Is ClZnI linear or bent?

Let ρ be the departure of the Cl–Zn–I angle of ClZnI from 180°, in radians, and model the bend as motion in a whole plane with radius ρ. In cm⁻¹,

H = −0.334∇² + V, V = 5527ρ² − 247ρ⁴ + 233ρ⁶.

V was fitted to MP2/def2-TZVPP energies along a relaxed scan to ρ = 0.8 (rms error under 0.5 cm⁻¹), and K = 0.334 comes from the mass-weighted length of that path's inner part; the rounded numbers define H. Its levels E(n, ℓ) have n radial nodes and angular momentum ℓ. Bound γ = 1 − 4[E(0,1) − E(0,0)]/[E(1,0) − E(0,0)], which is −1 for a harmonic linear molecule and +1 for a rigidly bent one. All claims are about this model, not about experiment.

Bounds, including derived ones, are rounded outwards (lower ones down, upper ones up). Slacks come from the printed numbers.

V is lowest at 180°, with harmonic quantum 2√(0.334·5527) = 85.93. Put t = ρ². The uncertainty relation in sector ℓ is ⟨−∇²⟩⟨t⟩ ≥ (ℓ + 1)², so a line under V(t) gives a bound. V exceeds its tangent at t = b by (−247 + 466b + 233t)(t − b)², which is nonnegative only for b ≥ 0.530. For ℓ = 0, b = 0.531 gives −0.126 + 2√(0.334·5461.7767), so E(0,0) ≥ 85.29. For ℓ = 1, b = 0.531 gives −0.13 + 4√(0.334·5461.7767), so E(0,1) ≥ 170.7. For ℓ = 2, b = 0.531 gives −0.13 + 6√(0.334·5461.7767), so E(0,2) ≥ 256.1.

From above, the radial function ρ^p exp(−kt) has ⟨tʲ⟩ = (p + 1)…(p + j)/(2k)ʲ and kinetic energy 2Kk(1 + ℓ²/p), or 2Kk at ℓ = 0. For ℓ = 0, p = 0 and k = 64.3 give kinetic energy 42.95240 and ⟨V⟩ = 42.97823 − 0.02987 + 0.00066, so E(0,0) ≤ 85.9015. For ℓ = 1, p = 1 and k = 64.3 give kinetic energy 85.90480 and ⟨V⟩ = 85.95645 − 0.08961 + 0.00263, so E(0,1) ≤ 171.7743. For ℓ = 2, p = 2 and k = 64.2 give kinetic energy 128.65680 and ⟨V⟩ = 129.13551 − 0.17978 + 0.00660, so E(0,2) ≤ 257.6192.

Barta's bound, the least local energy Hψ/ψ of a nodeless radial function, can follow the shape of V. The function exp(−63.1711t)(1 + 1.28t)^(−0.88) has local energy

(85.9015 + 219.806t + 148.582t² − 78.8906t³ + 191.795t⁴ + 381.747t⁵)/(1 + 1.28t)²,

which dips to 85.90111 at t = 0.0072. The table gives its minimum, checked by Sturm's theorem, and each bound's slack, which is its distance to the opposite bound in the last row of the final table, relative to the zero-point energy 85.90.

ℓ | Barta's function | bound | slack | slack of the tangent | slack from above
0 | exp(−63.1711t)(1 + 1.28t)^(−0.88) | 85.9011 | 0.00036% | 0.71% | 0.00011%
1 | ρ exp(−61.6142t)(1 + 0.524t)^(−5.1) | 171.7737 | 0.00062% | 1.3% | 9.3×10⁻⁵%
2 | ρ² exp(−62.54026t)(1 + 0.789t)^(−2.2) | 257.6184 | 0.00080% | 1.8% | 0.00014%

E(1,0) has a node, so Barta's bound does not reach it. Write V = −146.623386 + 5656.3019ρ² + (177.06 + 233ρ²)(ρ² − 0.91)², and replace the square of R = ρ² − 0.91 by RPR ≤ R², where P projects on N states of the oscillator in front (and likewise for ρR, with ρ times those states), as Bazley and Fox do. That lowers every level and leaves a finite matrix. With Ritz values from above, in N + 2 states:

N | E(0,0) | E(0,1) | E(0,2) | E(1,0) | γ | time
1 | [85.8960, 85.9015] | [171.7646, 171.7743] | [257.606, 257.620] | [115, 258] | [−10.9, −0.9] | 10 ms
2 | [85.901405, 85.901406] | [171.77422, 171.77423] | [257.61908, 257.61909] | [257.574, 257.592] | [−1.00086, −1.00064] | 10 ms
3 | [85.901405, 85.901406] | [171.77422, 171.77423] | [257.61908, 257.61909] | [257.59114, 257.59115] | [−1.00066, −1.00065] | 10 ms

So in this model ClZnI is close to the linear limit. E(1,0) − E(0,2), which is zero for an oscillator, lies in [−0.027950, −0.027930].

Gaps and ratios use the printed bounds unless stated. Intermediate decimals and uncertified values are each rounded from full precision. The verdict uses the row N = 3.